Carrying a lower bound's operators from one geometry to the next: one Si–C σ bond and one unpaired electron of H₃C···CH₃···SiH₃ with C1 3.70 Å from C5 and 1.91 Å from Si

The reacting complex H₃C···CH₃···SiH₃, with C1 3.70 Å from C5 and 1.91 Å from Si, in a straight line. We keep 3 electrons in 3 localized ROHF/cc-pVDZ orbitals of the doublet, and freeze the other 32. Filled in the mean field: 1 = σ(C1–Si). Half filled: 2 = sp(C5). Empty: 3 = σ*(C1–Si).

Let a_p and b_p remove an up and a down electron from orbital p, and E_pq = a_p†a_q + b_p†b_q. Then H = Σ h_pq E_pq + ½ Σ (pq|rs) (E_pq E_rs − δ_qr E_ps) is defined by these rounded integrals, with h_pq = h_qp and (pq|rs) = (qp|rs) = (rs|pq). Any others are set to zero. That can drop small repulsion integrals. With that and the rounding, this H is only a model of the active space. Energies are in millihartree.
h11 = −1290, h22 = −690, h33 = −566, h12 = −3, h13 = −90, h23 = 5
(11|11) = 593, (11|22) = 132, (11|33) = 464, (22|22) = 582, (22|33) = 122, (33|33) = 418
(13|13) = 103
(11|12) = 12, (11|13) = 72, (11|23) = −3, (22|12) = −9, (22|13) = 19, (22|23) = 12, (33|12) = 9, (33|13) = 44, (33|23) = −3
(13|23) = 3

E₀ is the lowest energy of this finite-basis H for N↑ = 2 up and N↓ = 1 down electrons. Write u_p = a_p†a_p and d_p = b_p†b_p for the occupations. ⟨H⟩ is linear in the moments, the expectation values of normal-ordered products, which make up the reduced density matrices (RDMs). As H is real, we can take the state to be real, so that a product and its adjoint have the same moment. Minimizing ⟨H⟩ over all values of the moments that meet a chosen set of necessary conditions is a semidefinite program, and gives a lower bound (the variational 2-RDM method, or bootstrap).

The N-representability conditions that we impose are:
- Sum rules: ⟨(N↑ − 2)X⟩ = ⟨(N↓ − 1)X⟩ = 0, where X is 1, a_p†a_q or b_p†b_q.
- Box bounds: a product of occupations has a moment between 0 and 1, and any other moment is within ±0.5.
- ⟨A†A⟩ ≥ 0 for each single operator A that is a product of one or two creators or annihilators.
- The square O†O has ⟨O†O⟩ ≥ 0 for every real combination O of the operators in a chosen basis, so that their moment matrix ⟨A†B⟩ is positive semidefinite. It has a block for each way of changing N↑ and N↓: a†a (with b†b and 1), a†b, b†a, aa, ba, bb, a†a†, a†b†, b†b†, a, b, a† and b†. Complete blocks give the P (pair), Q (hole pair) and G (particle–hole) conditions.

This H is small enough to diagonalize, so we do that first. To make a trial state, we take the main kets of the exact lowest state, and optimize and round their amplitudes. This trial state, which we don't normalize, gives an upper bound. In its kets, pq creates the singlet pair a_p†b_q† + a_q†b_p†, pp creates a_p†b_p†, and a lone p creates a_p†.
ψ = 50|11 2⟩ − 4|33 2⟩
Its energy is U ≈ −2421.407, and its correlation energy, counted from its first ket, is 8.4. The orbitals hold 1.99, 1.00 and 0.01 electrons. By the gap we mean U minus the lower bound, and by a gain or loss a rise or fall of the lower bound. We also solve with complete blocks beforehand, and use that bound and E₀ to judge our progress and decide when to stop.

We start with these operators in the basis:
Complete blocks: aa, ba, bb
The bound is then −2430.28.

At each step we look for single operators or small groups that would rule out the current minimizer, and shortlist them, mainly by cheap estimates that use ψ. We try each candidate by solving again, and keep the one that raises the bound most per operator. Those that we show or work through are picked afterwards: the winner, and a sample that favours large gains and violations. Choices are made before rounding, and ties or very near ties are broken arbitrarily. Gains, losses and computed bounds follow from the rounded gaps, so a very small gain or loss shows as zero. Moments, matrix entries, weights and other diagnostics are each rounded from unrounded values, so they can disagree in the last digits, or show as zero when small. Numbers are computed in floating point unless they are called proved. Proved bounds are rounded outwards, and the windows between them come from the printed numbers, as do percentages. By the minimizer we mean the optimal moments, taken near their analytic centre if they aren't unique.

The dual solution is a certificate: it writes ⟨H⟩ as the bound plus nonnegative terms, such as weighted squares. A term's slack is its value in ψ, so the slacks add up to the gap and show where the bound, or ψ, falls short. In a tight certificate, an operator's square can therefore have a large weight only if the operator nearly annihilates ψ. A certificate's split into squares isn't unique, so squares that we quote in different places can come from different splits. If a square averages to −v at the minimizer, forcing it up to zero should raise the bound by about kv²/2, where k is its stiffness. A new operator often gains more than that, since it allows other squares too. One extra solve gives the stiffness of every square: 1/k = gᵀ(∇²Φ)⁻¹g, where g is the gradient of that average with respect to the independent moments, and Φ = −μ Σ log det is the interior-point solver's barrier, summed over the blocks and scalar inequalities, at the central path's point with μ = gap/200.

Step 1. The gap is 8.87. We try 22 candidates, and show 9.
Slack in each block or other part of the certificate, leaving out any that rounds to zero: aa 0.2, ba 8.7.
Terms with most slack, taking at most one from each block: the square of b3a2 − 0.47 b3a3 − 0.44 b3a1 + 0.25 b2a2 + … with weight 226 has 4.3.
add | lowest eigenvector of the enlarged matrix | eigenvalue −v | eigenvector's square in ψ | k | kv²/2 | gain
u1, u2, b1†b2 | 0.7 b1†b2 − 0.5 u2 + 0.5 u1 | −0.042 | 0.0015 | 800 | 0.71 | 0.63
u1, u2, b1†b3 | 0.7 b1†b3 + 0.5 u1 − 0.5 u2 | −0.12 | 0.005 | 840 | 6.0 | 7.08
a1†b1, a1†b3 | 0.7 a1†b1 − 0.7 a1†b3 | −0.090 | 0.0031 | 1400 | 5.7 | 7.27
a1†b1, a2†b1 | 0.7 a2†b1 − 0.7 a1†b1 | −0.0057 | 0 | 8600 | 0.14 | 0.15
a2†b1, a2†b3 | 0.7 a2†b1 + 0.7 a2†b3 | −0.090 | 0 | 1400 | 5.7 | 7.39
a1†b1†, a1†b3† | 0.7 a1†b3† + 0.7 a1†b1† | −0.090 | 0.0031 | 1400 | 5.7 | 7.27
a1†b1†, a3†b1† | 0.7 a3†b1† + 0.7 a1†b1† | −0.0080 | 0.0031 | 21000 | 0.67 | 0.84
a1†b3†, a2†b3† | 0.7 a2†b3† − 0.7 a1†b3† | −0.0055 | 0 | 9700 | 0.15 | 0.14
a2†b1†, a2†b3† | 0.7 a2†b3† − 0.7 a2†b1† | −0.090 | 0 | 1400 | 5.7 | 7.30
We keep a2†b1 and a2†b3. The new certificate has a2†b1 in the square of a2†b1 + 0.22 a2†b3, with weight 259.

Step 2. The gap is 1.478. We try 22 candidates, and show 9.
(a) The minimizer has ⟨u2b1†b2⟩ = 0.036 (0.00 in ψ; coefficient −18 in ⟨H⟩, counting every term with this moment), ⟨d1⟩ = 0.991, ⟨d2⟩ = 0.001, ⟨u2d1⟩ = 0.991, ⟨u2d2⟩ = 0.001 and ⟨b1†b2⟩ = −0.001. For O = a2†b1 + a2†b2,
⟨O†O⟩ = [⟨d1⟩ − ⟨u2d1⟩] + [⟨d2⟩ − ⟨u2d2⟩] + 2[⟨b1†b2⟩ − ⟨u2b1†b2⟩] = 0.000 + 0.000 − 0.074 = −0.074, against 0 in ψ.
Adding a2†b2 would give the enlarged matrix the lowest eigenvalue −0.036, whose eigenvector's square has stiffness 1300, which suggests a gain of 0.84. It gains 0.782.
(b) The minimizer has ⟨a1†b3†b1a2⟩ = −0.049 (0.00 in ψ; coefficient 0 in ⟨H⟩), ⟨d3⟩ = 0.01, ⟨u1d1⟩ = 0.99 and ⟨u2d3⟩ = 0.00. For O = a1†b1 − 0.9 a2†b3,
⟨O†O⟩ = [⟨d1⟩ − ⟨u1d1⟩] + 0.81[⟨d3⟩ − ⟨u2d3⟩] + 1.8⟨a1†b3†b1a2⟩ = 0.001 + 0.008 − 0.088 = −0.079, against 0 in ψ.
Adding a1†b1 would give eigenvalue −0.047 and stiffness 87, so we expect 0.10. It gains 0.147.
(c) The minimizer has ⟨u1b1†b2⟩ = −0.037 (0.00 in ψ; coefficient 24 in ⟨H⟩), ⟨u1⟩ = 0.998, ⟨u1d1⟩ = 0.991 and ⟨u1d2⟩ = 0.001. For O = a1†b1† + a1†b2†,
⟨O†O⟩ = [1 − ⟨u1⟩ − ⟨d1⟩ + ⟨u1d1⟩] + [1 − ⟨u1⟩ − ⟨d2⟩ + ⟨u1d2⟩] + 2[⟨u1b1†b2⟩ − ⟨b1†b2⟩] = 0.002 + 0.002 − 0.072 = −0.068, against 0.013 in ψ.
Adding a1†b1† and a1†b2† would give eigenvalue −0.034 and stiffness 1300, so we expect 0.75. They gain 0.668.
Gains from other candidates: u1, u2 and b1†b2 → 0.779; a1†a3 and b3†b1 → 0.622; a1†b2 → 0.043; a1†b1† and a3†b3† → 0.639; a1†b3†, a2†b1† and a2†b2† → 0.598; a1†b3† and a2†b3† → 0.126.
We keep a2†b2, which flips the spin in sp(C5).

Step 3. The gap is 0.696. We try 22 candidates, and show 10.
Slack by part: aa 0.15, ba 0.55.
Terms with most slack: the square of b3a2 + 0.45 b3a3 + 0.27 b2a2 + 0.05 b1a2 + … with weight 49 has 0.42; the square of a3a2 + 0.62 a3a1 + … with weight 24 has 0.15.
(a) The minimizer has ⟨a1†b3†b1a2⟩ = −0.055 (0.00 in ψ; coefficient 0 in ⟨H⟩), ⟨d1⟩ = 0.99, ⟨d3⟩ = 0.01, ⟨u1d1⟩ = 0.99 and ⟨u2d3⟩ = 0.00. For O = a1†b1 − a2†b3,
⟨O†O⟩ = [⟨d1⟩ − ⟨u1d1⟩] + [⟨d3⟩ − ⟨u2d3⟩] + 2⟨a1†b3†b1a2⟩ = 0.000 + 0.010 − 0.110 = −0.100, against 0 in ψ.
Adding a1†b1 would give eigenvalue −0.053 and stiffness 98, so we expect 0.14. It gains 0.142.
(b) The minimizer has ⟨u1⟩ = 0.998 (0.994 in ψ) and ⟨a1†b1†b3a3⟩ = −0.087 (−0.079 in ψ; coefficient 206 in ⟨H⟩). For A = a1†b1† and B = a3†b3†,
⟨A†A⟩ = 1 − ⟨u1⟩ − ⟨d1⟩ + ⟨u1d1⟩ = 0.0022
⟨A†B⟩ = ⟨a1†b1†b3a3⟩ = −0.087, ⟨B†B⟩ = 1 − ⟨u3⟩ − ⟨d3⟩ + ⟨u3d3⟩ = 0.99
So O = A + 0.1B has ⟨O†O⟩ = −0.0053, against 0.00040 in ψ.
Adding a1†b1† and a3†b3† would give eigenvalue −0.0054 and stiffness 33000, so we expect 0.48. They gain 0.624.
(c) The minimizer has ⟨a1†b1†b3a2⟩ = −0.004 (0.000 in ψ; coefficient 0 in ⟨H⟩) and ⟨u2d3⟩ = 0.002 (0.006 in ψ). For A = a2†b3† and B = a1†b1†,
⟨A†A⟩ = 1 − ⟨u2⟩ − ⟨d3⟩ + ⟨u2d3⟩ = 0.0003
⟨A†B⟩ = ⟨a1†b1†b3a2⟩ = −0.0043, ⟨B†B⟩ = 1 − ⟨u1⟩ − ⟨d1⟩ + ⟨u1d1⟩ = 0.002
So O = A + 0.8B has ⟨O†O⟩ = −0.0053, against 0.0041 in ψ.
Adding a1†b1† and a2†b3† would give eigenvalue −0.0032 and stiffness 97, so we expect less than 0.001. They gain 0.001. The new minimizer satisfies this square mainly by moving ⟨a1†b1†b3a2⟩ from −0.0043 to −0.0008.
Gains from other candidates: a1†a2 and b1†b3 → 0.044; a1†a3 and b3†b1 → 0.599; a1†b3 → 0.001; a1†b3† and a2†b1† → 0.049; a1†b3† and a3†b1† → 0.073; a2†b3† and a3†b1† → 0.048; a3†b1† and a3†b3† → 0.183.
We keep a1†b1† and a3†b3†. To see why a1†b1† and a3†b3† go together, note that a1†b1†|33 2⟩ = a3†b3†|11 2⟩. These kets have amplitudes −4 and 50 in ψ, so they cancel in a1†b1† + 0.08 a3†b3†. Its square averages to 0 in ψ, against 0.0064 for a1†b1† alone. The new certificate has a3†b3† in the square of a1†b1† + 0.08 a3†b3†, with weight 730, and its cross terms with a3†b3† supply 120 of the coefficient 206 of ⟨a1†b1†b3a3⟩ in ⟨H⟩.

With 5 operators added, the gap is 0.072. We stop here, and accept this gap against the 0.048 that complete blocks would leave. We try removing each operator in turn, and drop b2b1, b3b1 and b3b2, which add little. The gap is then 0.072.

The sum-of-squares certificate for the conditions that we chose, rounded to rational numbers and verified in exact arithmetic, proves E₀ ≥ −2421.479. These are some of its main squares:
weight | operator | slack
730 | a1†b1† + 0.08 a3†b3† | 0.003
530 | b3a3 + 0.08 b1a1 − 0.05 b3a1 − 0.05 b1a3 + … | 0.018
170 | a2†b2 + 0.12 a2†b1 + … | 0
59 | a2†b1 + 0.89 a2†b3 | 0
Since a1†b1† puts an electron into the nearly full σ(C1–Si), it nearly annihilates ψ, and its square averages to only 0.0064 there.
Note that b3a3|33 2⟩ = b1a1|11 2⟩. These kets have amplitudes −4 and 50 in ψ, so they cancel in b3a3 + 0.08 b1a1. Its square averages to 0 in ψ, against 0.0064 for b3a3 alone.
Since a2†b3 takes an electron from the nearly empty σ*(C1–Si), it nearly annihilates ψ, and its square averages to about 0 there.

With the trial state, we have proved −2421.479 ≤ E₀ ≤ −2421.406, a window of 0.073, or 0.87% of ψ's correlation energy. Our earlier diagonalization gave E₀ ≈ −2421.455, so the lower bound is off by 0.024 and the upper by 0.049.

The next geometry: one Si–C σ bond and one unpaired electron of H₃C···CH₃···SiH₃ with C1 2.21 Å from C5 and 2.10 Å from Si. We number each geometry's orbitals to match the last as well as we can, by their names, integrals and mean-field density, and carry each operator over by those numbers. H now has these integrals:
h11 = −1223, h22 = −797, h33 = −657, h12 = 21, h13 = −110, h23 = 29
(11|11) = 508, (11|22) = 238, (11|33) = 443, (22|22) = 537, (22|33) = 228, (33|33) = 428
(12|12) = 31, (13|13) = 108, (23|23) = 23
(11|12) = 51, (11|13) = 65, (11|23) = −19, (22|12) = −72, (22|13) = 33, (22|23) = 70, (33|12) = 40, (33|13) = 66, (33|23) = −16
(12|13) = −10, (12|23) = −22, (13|23) = 20

As before, we first diagonalize H, solve with complete blocks, and make a trial state:
ψ = 200|11 2⟩ − 22|33 2⟩ − 11|23 1⟩ + 6|33 1⟩ − 5|13 2⟩ − 3|11 3⟩ − 3|22 3⟩
Its energy is U ≈ −2304.217, and its correlation energy, counted from its first ket, is 14.2. The orbitals hold 1.97, 1.00 and 0.03 electrons.

With the same 17 operators, the bound is −2325.84 and the gap is 21.62. This is what removing some of them would lose, for the last H and for this one:
operator | loss before | loss now
a2†b2 | 0.767 | 33.7
a3a2 | 14.74 | 79.2
b3a2 | 5.76 | 90.6
b2a3 | 25.84 | 136.8
b3a3 | 20.06 | 75.2
a1†b1† | 0.624 | 0.04

Step 1. The gap is 21.62. We try 22 candidates, and show 7.
(a) The minimizer has ⟨a1†b2†b1a2⟩ = −0.22 (0.00 in ψ; coefficient 62 in ⟨H⟩), ⟨u2⟩ = 0.97, ⟨d2⟩ = 0.07, ⟨u1u2⟩ = 0.95 and ⟨d1d2⟩ = 0. For O = a1†a2 + 0.9 b1†b2,
⟨O†O⟩ = [⟨u2⟩ − ⟨u1u2⟩] + 0.81[⟨d2⟩ − ⟨d1d2⟩] + 1.8⟨a1†b2†b1a2⟩ = 0.02 + 0.06 − 0.40 = −0.32, against 0.018 in ψ.
Adding a1†a2 and b1†b2 would give eigenvalue −0.18 and stiffness 2100, so we expect 34, except that a gain can't exceed the gap. They gain 10.25.
(b) The minimizer has ⟨a1†b1†b3a2⟩ = 0.12 (0.00 in ψ; coefficient −20 in ⟨H⟩), ⟨u1⟩ = 0.98, ⟨d3⟩ = 0.02 and ⟨d1d3⟩ = 0. For O = b1†b3 − 0.9 a2†a1,
⟨O†O⟩ = [⟨d3⟩ − ⟨d1d3⟩] + 0.81[⟨u1⟩ − ⟨u1u2⟩] − 1.8⟨a1†b1†b3a2⟩ = 0.020 + 0.024 − 0.216 = −0.172, against 0.020 in ψ.
Adding a2†a1 and b1†b3 would give eigenvalue −0.093 and stiffness 2100, so we expect 9.1. They gain 3.95.
Gains from other candidates: a1†b1 → 16.01; a1†b2 → 10.36; a2†b1† → 4.24; a2†b2† → 10.20; a3†b1† → 3.57.
We keep a1†b1, which flips the spin in σ(C1–Si). The operator a1†b1 − 2.4 a2†b1 puts an electron into the combination of orbitals φ1 − 2.4φ2 (where φ_p is orbital p), which already holds 1.00 up electrons. So its square averages to only 0.00012 in ψ, against 0.00061 for a1†b1 alone. The new certificate has a1†b1 in the square of a1†b1 − 0.39 a2†b1 − 0.13 a2†b2 + 0.03 a2†b3, with weight 226, and its cross terms with a1†b1 supply 58 of the coefficient 62 of ⟨a1†b2†b1a2⟩ in ⟨H⟩.

Step 2. The gap is 5.61. We try 22 candidates, and show 7.
Slack by part: single operators 0.3, a†b 0.3, ba 5.0.
Terms with most slack: the square of b2a2 − 0.42 b3a2 − 0.32 b3a1 + 0.26 b3a3 + … with weight 176 has 4.3.
(a) The minimizer has ⟨a1†b1†b2a2⟩ = −0.090 (0.00 in ψ; coefficient 62 in ⟨H⟩), ⟨u1⟩ = 0.99, ⟨u2⟩ = 0.99, ⟨d1⟩ = 0.97, ⟨d2⟩ = 0.01, ⟨u1d1⟩ = 0.97 and ⟨u2d2⟩ = 0.01. For O = a2†b2† + 0.9 a1†b1†,
⟨O†O⟩ = [1 − ⟨u2⟩ − ⟨d2⟩ + ⟨u2d2⟩] + 0.81[1 − ⟨u1⟩ − ⟨d1⟩ + ⟨u1d1⟩] + 1.8⟨a1†b1†b2a2⟩ = 0.010 + 0.008 − 0.162 = −0.144, against 0.011 in ψ.
Adding a2†b2† would give eigenvalue −0.086 and stiffness 1000, so we expect 3.7. It gains 3.77.
(b) The minimizer has ⟨u1d2⟩ = 0.01 and ⟨u2d1⟩ = 0.97. For O = a1†b2 − a2†b1,
⟨O†O⟩ = [⟨d2⟩ − ⟨u1d2⟩] + [⟨d1⟩ − ⟨u2d1⟩] + 2⟨a1†b1†b2a2⟩ = 0.000 + 0.000 − 0.180 = −0.180, against 0.001 in ψ.
Adding a1†b2 would give eigenvalue −0.088 and stiffness 990, so we expect 3.8. It gains 3.86.
Gains from other candidates: a2†a1 and b1†b3 → 2.06; a1†b3 → 2.58; a1†b3† → 0.42; a2†b1† → 0.22; a2†b3† → 2.37.
We keep a1†b2, which moves an electron from sp(C5) to σ(C1–Si) and flips its spin.

Step 3. The gap is 1.746. We try 17 candidates, and show 6.
Terms with most slack: the square of b2a2 + 0.67 b3a2 − 0.46 b1a3 + 0.43 b3a1 + … with weight 150 has 1.21.
(a) The minimizer has ⟨d3a2†a3⟩ = −0.012 (−0.001 in ψ; coefficient −32 in ⟨H⟩), ⟨d3⟩ = 0.013, ⟨u2d3⟩ = 0.012 and ⟨u3d3⟩ = 0.013. For O = a2†b3 − a3†b3,
⟨O†O⟩ = [⟨d3⟩ − ⟨u2d3⟩] + [⟨d3⟩ − ⟨u3d3⟩] + 2⟨d3a2†a3⟩ = 0.001 + 0.000 − 0.024 = −0.023, against 0 in ψ.
Adding a3†b3 would give eigenvalue −0.013 and stiffness 19000, so we expect 1.6. It gains 1.400.
(b) The minimizer has ⟨a1†b1†b3a2⟩ = 0.10 (0.00 in ψ; coefficient −20 in ⟨H⟩), ⟨u1⟩ = 0.99, ⟨u1u2⟩ = 0.98 and ⟨d1d3⟩ = 0. For O = a2†a1 − b1†b3,
⟨O†O⟩ = [⟨u1⟩ − ⟨u1u2⟩] + [⟨d3⟩ − ⟨d1d3⟩] − 2⟨a1†b1†b3a2⟩ = 0.010 + 0.013 − 0.200 = −0.177, against 0.021 in ψ.
Adding a2†a1 and b1†b3 would give eigenvalue −0.088 and stiffness 380, so we expect 1.5. They gain 0.705.
(c) The minimizer has ⟨d1⟩ = 0.98, ⟨u1d3⟩ = 0.00 and ⟨u2d1⟩ = 0.98. For O = a1†b3 + a2†b1,
⟨O†O⟩ = [⟨d3⟩ − ⟨u1d3⟩] + [⟨d1⟩ − ⟨u2d1⟩] − 2⟨a1†b1†b3a2⟩ = 0.013 + 0.000 − 0.200 = −0.187, against 0.015 in ψ.
Adding a1†b3 would give eigenvalue −0.092 and stiffness 400, so we expect 1.7. It gains 1.351.
Gains from other candidates: a3†b1 → 0.406; a1†b3† → 0.164; a2†b3† → 0.853.
We keep a3†b3, which flips the spin in σ*(C1–Si). The new certificate has a3†b3 in the square of a3†b3 − 0.64 a1†b1 − 0.19 a2†b3 − 0.15 a2†b1 + …, with weight 272.

With 3 operators added, the gap is 0.346. We stop here, and accept this gap against the 0.066 that complete blocks would leave. We try removing each operator in turn, and drop a2a1, a3a1 and a3a2, which add little. The gap is then 0.346.

The sum-of-squares certificate for the conditions that we chose, rounded to rational numbers and verified in exact arithmetic, proves E₀ ≥ −2304.564. These are some of its main squares:
weight | operator | slack
720 | b3a3 + 0.11 b1a1 − 0.07 b3a2 + 0.03 b2a2 + … | 0.058
370 | b2a3 + 0.24 b2a2 + 0.14 b3a1 + 0.13 b3a2 + … | 0.025
271 | b1a3 − 0.27 b3a1 − 0.12 b2a2 − 0.1 b3a2 + … | 0.035
269 | a1†b1† + 0.11 a3†b3† | 0.060
Note that b3a3|33 2⟩ = b1a1|11 2⟩. These kets have amplitudes −22 and 200 in ψ, so they cancel in b3a3 + 0.11 b1a1. Its square averages to 0.00089 in ψ, against 0.013 for b3a3 alone.

With the trial state, we have proved −2304.564 ≤ E₀ ≤ −2304.216, a window of 0.348, or 2.5% of ψ's correlation energy. Our earlier diagonalization gave E₀ ≈ −2304.283, so the lower bound is off by 0.281 and the upper by 0.067.

The next geometry: 3 electrons in 3 orbitals of H₃C···CH₃···SiH₃ with C1 1.93 Å from C5 and 2.28 Å from Si. The orbitals are now 1 = σ(C5–C1–Si), 2 = sp(C5) + sp(Si), 3 = σ*(C5–C1–Si). H now has these integrals:
h11 = −1169, h22 = −779, h33 = −651, h12 = −49, h13 = 89, h23 = −78
(11|11) = 426, (11|22) = 326, (11|33) = 420, (22|22) = 312, (22|33) = 322, (33|33) = 450
(12|12) = 98, (13|13) = 103, (23|23) = 82
(11|12) = 42, (11|13) = −58, (11|23) = 52, (22|12) = 7, (22|13) = 11, (22|23) = 14, (33|12) = 27, (33|13) = −81, (33|23) = 43
(12|13) = 27, (12|23) = 83, (13|23) = 16

As before, we first diagonalize H, solve with complete blocks, and make a trial state:
ψ = 100|11 2⟩ + 15|23 1⟩ − 11|33 2⟩ + 7|13 2⟩ + 3|22 3⟩
Its energy is U ≈ −2167.440, and its correlation energy, counted from its first ket, is 30. The orbitals hold 1.94, 1.00 and 0.06 electrons.

With the same 17 operators, the bound is −2174.87 and the gap is 7.43. This is what removing some of them would lose, for the last H and for this one:
operator | loss before | loss now
a2†b2 | 5.63 | 33.3
a2†b3 | 3.69 | 3.26
b2a1 | 74.1 | 153.3
b2a2 | 139.2 | 203.2
b3a2 | 116.1 | 134.5
b1a3 | 42.9 | 147.7
a1†b1† | 0.941 | 0.22

Step 1. The gap is 7.43. We try 22 candidates, and show 10.
(a) The minimizer has ⟨u2a1†a3⟩ = 0.165 (0.08 in ψ; coefficient −144 in ⟨H⟩), ⟨u2⟩ = 0.940 (0.98 in ψ), ⟨a1†b2†b1a2⟩ = −0.003 (0.010 in ψ; coefficient 196 in ⟨H⟩), ⟨d2⟩ = 0.03, ⟨u1u2⟩ = 0.928, ⟨u2u3⟩ = 0.01, ⟨d1d2⟩ = 0 and ⟨a2†b1†b2a3⟩ = −0.16. For O = a1†a2 + 0.7 b1†b2 + 0.3 a3†a2,
⟨O†O⟩ = [⟨u2⟩ − ⟨u1u2⟩] + 0.49[⟨d2⟩ − ⟨d1d2⟩] + 0.09[⟨u2⟩ − ⟨u2u3⟩] + 1.4⟨a1†b2†b1a2⟩ − 0.6⟨u2a1†a3⟩ + 0.42⟨a2†b1†b2a3⟩ = 0.012 + 0.015 + 0.084 − 0.004 − 0.099 − 0.067 = −0.059, against 0.023 in ψ.
Adding a1†a2, a3†a2 and b1†b2 would give eigenvalue −0.038 and stiffness 3900, so we expect 2.8. They gain 3.73.
(b) The minimizer has ⟨u1b1†b3⟩ = −0.010 (−0.08 in ψ; coefficient −116 in ⟨H⟩), ⟨d1⟩ = 0.950, ⟨d3⟩ = 0.017, ⟨u1d1⟩ = 0.949, ⟨u1d3⟩ = 0.015 and ⟨b1†b3⟩ = −0.041. For O = a1†b1 + a1†b3,
⟨O†O⟩ = [⟨d1⟩ − ⟨u1d1⟩] + [⟨d3⟩ − ⟨u1d3⟩] + 2[⟨b1†b3⟩ − ⟨u1b1†b3⟩] = 0.001 + 0.002 − 0.062 = −0.059, against 0.0015 in ψ.
Adding a1†b3 would give eigenvalue −0.034 and stiffness 9100, so we expect 5.3. It gains 6.33.
(c) The minimizer has ⟨d1a1†a3⟩ = 0.15 (0.07 in ψ; coefficient −116 in ⟨H⟩), ⟨u2d2⟩ = 0.01 and ⟨u3d1⟩ = 0.03. For O = a1†b1 − 0.7 a2†b2 + 0.3 a3†b1,
⟨O†O⟩ = [⟨d1⟩ − ⟨u1d1⟩] + 0.49[⟨d2⟩ − ⟨u2d2⟩] + 0.09[⟨d1⟩ − ⟨u3d1⟩] + 1.4⟨a1†b2†b1a2⟩ − 0.6⟨d1a1†a3⟩ + 0.42⟨a2†b1†b2a3⟩ = 0.001 + 0.010 + 0.083 − 0.004 − 0.090 − 0.067 = −0.067, against 0.015 in ψ.
Adding a3†b1 would give eigenvalue −0.052 and stiffness 3700, so we expect 5.0. It gains 6.45.
Gains from other candidates: a1†a2, a3†a2 and u3 → 1.39; a2a1, a3a1 and a3a2 → 1.45; a1†b2† → 0.08; a1†b2†, a2†b2† and a3†b2† → 3.24; a2†b1† and a3†b2† → 1.77; a2†b2† → 1.59; a3†b2† → 0.31.
We keep a3†b1, which moves an electron from σ(C5–C1–Si) to σ*(C5–C1–Si) and flips its spin. Note that a2†b2|23 1⟩ = a3†b1|11 2⟩. These kets have amplitudes 15 and 100 in ψ, so they cancel in a2†b2 − 0.15 a3†b1. Its square averages to 0 in ψ, against 0.021 for a2†b2 alone. The new certificate has a3†b1 in the square of a2†b2 − 0.61 a1†b1 + 0.46 a2†b1 − 0.21 a3†b1 + …, with weight 220, and its cross terms with a3†b1 supply −58 of the coefficient −116 of ⟨d1a1†a3⟩ in ⟨H⟩.

With 1 operator added, the gap is 0.975. We stop here, and accept this gap against the 0.297 that complete blocks would leave. We try removing each operator in turn, but drop none.

The sum-of-squares certificate for the conditions that we chose, rounded to rational numbers and verified in exact arithmetic, proves E₀ ≥ −2168.415. These are some of its main squares:
weight | operator | slack
774 | b3a3 + 0.2 b3a2 + 0.11 b1a1 + 0.11 b2a2 + … | 0.58
404 | a1†b1 + 0.31 a1†b2 − 0.21 a2†b2 − 0.18 a3†b3 + … | 0.02
273 | a2†b2 + 0.55 a2†b1 + 0.31 a1†b2 − 0.15 a3†b1 + … | 0.02
177 | b2a3 − 0.67 b1a3 + 0.55 b3a2 + 0.2 b1a2 + … | 0.08

With the trial state, we have proved −2168.415 ≤ E₀ ≤ −2167.439, a window of 0.976, or 3.3% of ψ's correlation energy. Our earlier diagonalization gave E₀ ≈ −2167.737, so the lower bound is off by 0.678 and the upper by 0.298.

The next geometry: one C–C σ bond and one unpaired electron of H₃C···CH₃···SiH₃ with C1 1.62 Å from C5 and 3.07 Å from Si. The orbitals are now 1 = σ(C1–C5), 2 = sp(Si), 3 = σ*(C1–C5). H now has these integrals:
h11 = −1444, h22 = −663, h33 = −669, h12 = −19, h13 = −31, h23 = 47
(11|11) = 647, (11|22) = 173, (11|33) = 593, (22|22) = 416, (22|33) = 180, (33|33) = 595
(12|12) = 7, (13|13) = 150, (23|23) = 6
(11|12) = 42, (11|13) = 2, (11|23) = −30, (22|12) = −23, (22|13) = 26, (22|23) = 22, (33|12) = 36, (33|13) = 8, (33|23) = −28
(12|13) = −12, (12|23) = −5, (13|23) = 15

As before, we first diagonalize H, solve with complete blocks, and make a trial state:
ψ = 500|11 2⟩ − 49|33 2⟩ + 7|33 1⟩ − 6|22 3⟩ − 3|23 1⟩
Its energy is U ≈ −2580.214, and its correlation energy, counted from its first ket, is 15.2. The orbitals hold 1.98, 1.00 and 0.02 electrons.

With the same 18 operators, the bound is −2580.368 and the gap is 0.154. This is what removing some of them would lose, for the last H and for this one:
operator | loss before | loss now
a1†b1 | 37.7 | 42.6
a2†b1 | 29.9 | 44.7
a2†b3 | 6.01 | 3.55
a3†b1 | 6.45 | 0.037
a3†b3 | 3.50 | 2.051
b1a2 | 4.23 | 0.550
b1a3 | 110.3 | 17.76
a1†b1† | 0.704 | 1.011
a3†b3† | 0.704 | 1.011

We add nothing here, and accept this gap against the 0.016 that complete blocks would leave. We try removing each operator in turn, but drop none.

The sum-of-squares certificate for the conditions that we chose, rounded to rational numbers and verified in exact arithmetic, proves E₀ ≥ −2580.369. These are some of its main squares:
weight | operator | slack
1284 | b3a3 + 0.1 b1a1 − 0.09 b3a2 + … | 0.107
737 | a1†b2 + 0.2 a2†b3 + 0.18 a2†b2 + … | 0.002
393 | b2a2 + 0.36 b3a1 + 0.28 b2a1 + 0.18 b3a2 + … | 0.004
216 | a1†b1† + 0.1 a3†b3† | 0.031

With the trial state, we have proved −2580.369 ≤ E₀ ≤ −2580.213, a window of 0.156, or 1.0% of ψ's correlation energy. Our earlier diagonalization gave E₀ ≈ −2580.230, so the lower bound is off by 0.139 and the upper by 0.017.

Here is a summary, with the gap that each H has if we give it the final basis, or complete blocks:
C1–C5 minus C1–Si in Å | gap at first | added | dropped | kept | gap then | with the final basis | with complete blocks
1.79 | 8.87 | 5 | 3 | 17 | 0.072 | 0.049 | 0.048
0.11 | 21.62 | 3 | 3 | 17 | 0.346 | 0.187 | 0.066
−0.35 | 7.43 | 1 | 0 | 18 | 0.975 | 0.975 | 0.297
−1.45 | 0.154 | 0 | 0 | 18 | 0.154 | 0.154 | 0.016